Ising model on the ABC-stacked triangular lattice, with J₁, J₂, J₄ and Y

The infinite ABC-stacked triangular lattice consists of the integer points (x, y, z) with x − y ≡ z mod 3, with metric R² = x² + xy + y² + 4z². Each site has a spin σ = ±1, and H = Σ J σᵢσⱼ + Σ Y σᵢσⱼσₖσₗ, counting each pair once, with couplings labelled by symmetry class. Y acts on every image of the tetrahedron (2,−1,0), (0,0,0), (1,1,0), (1,0,1) (2 per site).

class | R² | example | pairs per site
1 | 3 | (0,0,0) to (1,1,0) | 3
2 | 5 | (0,0,0) to (1,0,1) | 3
4 | 9 | (0,0,0) to (3,0,0) | 3

Bound the ground-state energy per site, E₀, for (J₁, J₂, J₄, Y) = (−2, 2, 2, −1), (6, −3, −1, 1), (3, 1, −1, 1) and (5, 2, −1, −1).

With spatial averages C = ⟨σᵢσⱼ⟩ and U = ⟨σᵢσⱼσₖσₗ⟩, the energy per site is E = 3J₁C₁ + 3J₂C₂ + 3J₄C₄ + 2YU. An inequality that holds in every state of a small cluster can be averaged over all the cluster's symmetry images. That makes it a linear constraint on these moments in any configuration, periodic or not. Below, a, b, c, … are the values on a cluster's sites, in order, and brackets give the classes of their pairs. Each step adds a constraint that the last optimum violates, and minimizes E again. The steps were picked from a wider search, with the final certificate known.

For (−2, 2, 2, −1), E = −6C₁ + 6C₂ + 6C₄ − 2U. Term by term, E ≥ −20 at the moments (C₁, C₂, C₄, U) = (1, −1, −1, 1).
On the triangle a (0,0,0), b (3,0,0), c (1,1,0) [ac, bc in class 1; ab in 4], ⟨(a+b−c)²⟩ = 3 − 4C₁ + 2C₄ ≥ 1, as the sum is odd, so L₁ = 1 − 2C₁ + C₄ ≥ 0. It was −2 at the last optimum; now linear programming gives E ≥ −14 at (0, −1, −1, 1).
On the triangle a (0,0,0), b (1,1,0), c (1,0,1) [ab in 1; ac, bc in 2], (a+b+c)² ≥ 1 gives L₂ = 1 + C₁ + 2C₂ ≥ 0. It was −1; now E ≥ −11 at (0, −1/2, −1, 1).
On (0,0,0), (3,0,0), (0,3,0) [all pairs in class 4], (a+b+c)² ≥ 1 gives L₃ = 1 + 3C₄ ≥ 0. It was −2; now E ≥ −10 at (1/3, −2/3, −1/3, 1).
On the tetrahedron a (2,−1,0), b (0,0,0), c (1,1,0), d (1,0,1), add these lines, whose means follow the arrows:
  −(ab + ac + bc) → −3C₁
  ad + bd + cd → 3C₂
  −3abcd → −3U
Over 2⁴ states the least sum is −3, so L₄ = 1 − C₁ + C₂ − U ≥ 0. It was −1; now E ≥ −8 at (1/3, −2/3, −1/3, 0).
The certificate is E + 8 = 3L₁ + 2L₂ + L₃ + 2L₄, in which no term is negative. From above, a search of periodic cells suggests σ = −1 only where x + 2y + z ≡ 0, 1 mod 4 (4-site cell). Per cell 4 of 12, 10 of 12 and 8 of 12 pairs are antiparallel, which matches the optimum, so E₀ = −8.
Relative to the ordering energy (a uniformly random configuration’s energy minus this one’s), 8, the gap went 150%, 75%, 38%, 25%, 0, and dropping one constraint reopens it to 50% (L₁), 17% (L₂), 25% (L₃) or 25% (L₄). For general couplings the multipliers are (3J₂ + 6Y − 6J₁)/4 on L₁, (3J₂ + 2Y)/2 on L₂, (2J₁ − J₂ + 4J₄ − 2Y)/4 on L₃ and −2Y on L₄. Varying J₄ alone, the proof holds for J₄ ≥ 1. Below 1 the structure is beaten by σ = −1 only where z ≡ 0 mod 2 (2-site cell), with moments (1, −1, 1, −1).

For (6, −3, −1, 1), E = 18C₁ − 9C₂ − 3C₄ + 2U. With L₁ to L₄, E ≥ −32 at (−1, 1, 1, −1).
On (2,−1,0), (0,0,0), (1,1,0) [all pairs in class 1], (a+b+c)² ≥ 1 gives L₅ = 1 + 3C₁ ≥ 0. It was −2; now E ≥ −20 at (−1/3, 1, 1, −1).
On the sites of L₂, (a+b−c)² ≥ 1 gives L₆ = 1 + C₁ − 2C₂ ≥ 0. It was −4/3; now E ≥ −14 at (−1/3, 1/3, 1, −1).
On a (2,−1,0), b (0,0,0), c (3,0,0), d (1,1,0), e (1,0,1), f (0,2,1) [ab, ac, ad, bd, cd, ef in 1; ae, be, de, df in 2; bf, ce in a further class 3, with R² = 8; bc in 4; af, cf in a further class 5, with R² = 11], ⟨(a+2b−c+d−2e−f)²⟩ = 12 + 10C₁ − 18C₂ − 4C₄, so L₇ = 6 + 5C₁ − 9C₂ − 2C₄ ≥ 0. It was −2/3; now E ≥ −40/3 at (−1/3, 7/27, 1, −1).
On the tetrahedron a (2,−1,0), b (0,0,0), c (1,1,0), d (1,0,1) [ab, ac, bc in 1; ad, bd, cd in 2; abcd in U], ⟨(1−a)(1−b)(1−c)(1−d) + (1+a)(1+b)(1+c)(1+d)⟩ = 2 + 6C₁ + 6C₂ + 2U, so L₈ = 1 + 3C₁ + 3C₂ + U ≥ 0. It was −2/9; now E ≥ −13 at (−1/3, 1/3, 2/3, −1).
On a (0,0,0), b (1,1,0), c (−1,2,0), d (0,3,0), e (1,0,1), f (0,2,1), add:
  2ef + bc + bd + cd → 5C₁
  −(bf + cf) − 2(ae + be) − 3df → −9C₂
  −4ad → −4C₄
  2af − 2ce → 0, in class 3
  bcdf → U
Over 2⁶ states the least sum is −7, so L₉ = 7 + 5C₁ − 9C₂ − 4C₄ + U ≥ 0. It was −4/3; now E ≥ −12 at (−1/3, 1/3, 1/3, −1).
The certificate is E + 12 = (35/8)L₅ + (9/8)L₆ + (3/4)L₉ + (5/4)(1 + U). Take σ = −1 only where y ≡ 0, 1 mod 4 (4-site cell). Per cell 8 of 12, 4 of 12 and 4 of 12 pairs are antiparallel, which matches the optimum, so E₀ = −12.
Relative to the ordering energy, 12, the gap went 167%, 67%, 17%, 11%, 8.3%, 0, and dropping one constraint reopens it to 22% (L₅), 2.8% (L₆) or 8.3% (L₉). As C₂ = 1/3 + (1/6)L₅ − (1/2)L₆, any configuration within ε of E₀ has 1/3 − (4/9)ε ≤ C₂ ≤ 1/3 + (4/105)ε.

For (3, 1, −1, 1), E = 9C₁ + 3C₂ − 3C₄ + 2U. With L₁ to L₉, E ≥ −19/3 at (−1/3, 1/9, 1, −1/3).
The certificate is E + 19/3 = (5/6)L₅ + (7/4)L₈ + (1/4)L₉ + 2(1 − C₄). Take σ = +1 only where y ≡ 0 mod 3 (3-site cell). Per cell 6 of 9, 4 of 9 and 0 of 9 pairs are antiparallel, which matches the optimum, so E₀ = −19/3.
Relative to the ordering energy, 19/3, dropping one constraint reopens the gap to 15% (L₅), 42% (L₈) or 7.0% (L₉). The simpler choice of σ = −1 only where x + z ≡ 0 mod 2 (2-site cell) has moments (−1/3, 1/3, −1/3, −1), so the certificate's nonzero terms are L₉ = 8/3 and 1 − C₄ = 4/3, and it lies (1/4)·(8/3) + 2·(4/3) = 10/3 above the lower bound.

For (5, 2, −1, −1), E = 15C₁ + 6C₂ − 3C₄ − 2U. With L₁ to L₉, E ≥ −12 at (−1/3, −1/3, 1, 1).
On the sites of L₇, ⟨(a+2b−c+d+2e+f)²⟩ = 12 + 10C₁ + 18C₂ − 4C₄, so L₁₀ = 6 + 5C₁ + 9C₂ − 2C₄ ≥ 0. It was −2/3; now E ≥ −104/9 at (−1/3, −7/27, 1, 1).
On the sites of L₈, ⟨(1−a)(1−b)(1−c)(1+d) + (1+a)(1+b)(1+c)(1−d)⟩ = 2 + 6C₁ − 6C₂ − 2U, so L₁₁ = 1 + 3C₁ − 3C₂ − U ≥ 0. It was −2/9; now E ≥ −100/9 at (−1/3, −7/27, 1, 7/9).
On the sites of L₉, add:
  2ef + bc + bd + cd → 5C₁
  3df + 2(ae + be) + bf + cf → 9C₂
  −4ad → −4C₄
  2ce − 2af → 0, in class 3
  −bcdf → −U
Over 2⁶ states the least sum is −7, so L₁₂ = 7 + 5C₁ + 9C₂ − 4C₄ − U ≥ 0. It was −16/9; now E ≥ −10 at (−1/3, −1/3, 1/3, 1).
The certificate is E + 10 = (7/2)L₅ + (1/4)L₁₁ + (3/4)L₁₂ + (1 − U). Take σ = −1 only where y + 2z ≡ 0, 1 mod 4 (4-site cell). Per cell 8 of 12, 8 of 12 and 4 of 12 pairs are antiparallel, which matches the optimum, so E₀ = −10.
Relative to the ordering energy, 10, the gap went 20%, 16%, 11%, 0, and dropping one constraint reopens it to 2.2% (L₁₁) or 11% (L₁₂). Dropping just L₅ costs nothing. For general couplings the multipliers are (2J₁ + 2J₂ + 7J₄)/2 on L₅, (−4J₂ − 9J₄)/4 on L₁₁, −3J₄/4 on L₁₂ and J₂ + 3J₄ − 2Y on (1 − U). Varying Y alone, the proof holds for Y ≤ −1/2. Above −1/2 the structure is beaten by σ = −1 only where 2x + z ≡ 0, 1, 4 mod 6 (6-site cell), with moments (−1/3, −1/9, 1, 1/3).

The searches whose results were kept took 1 s.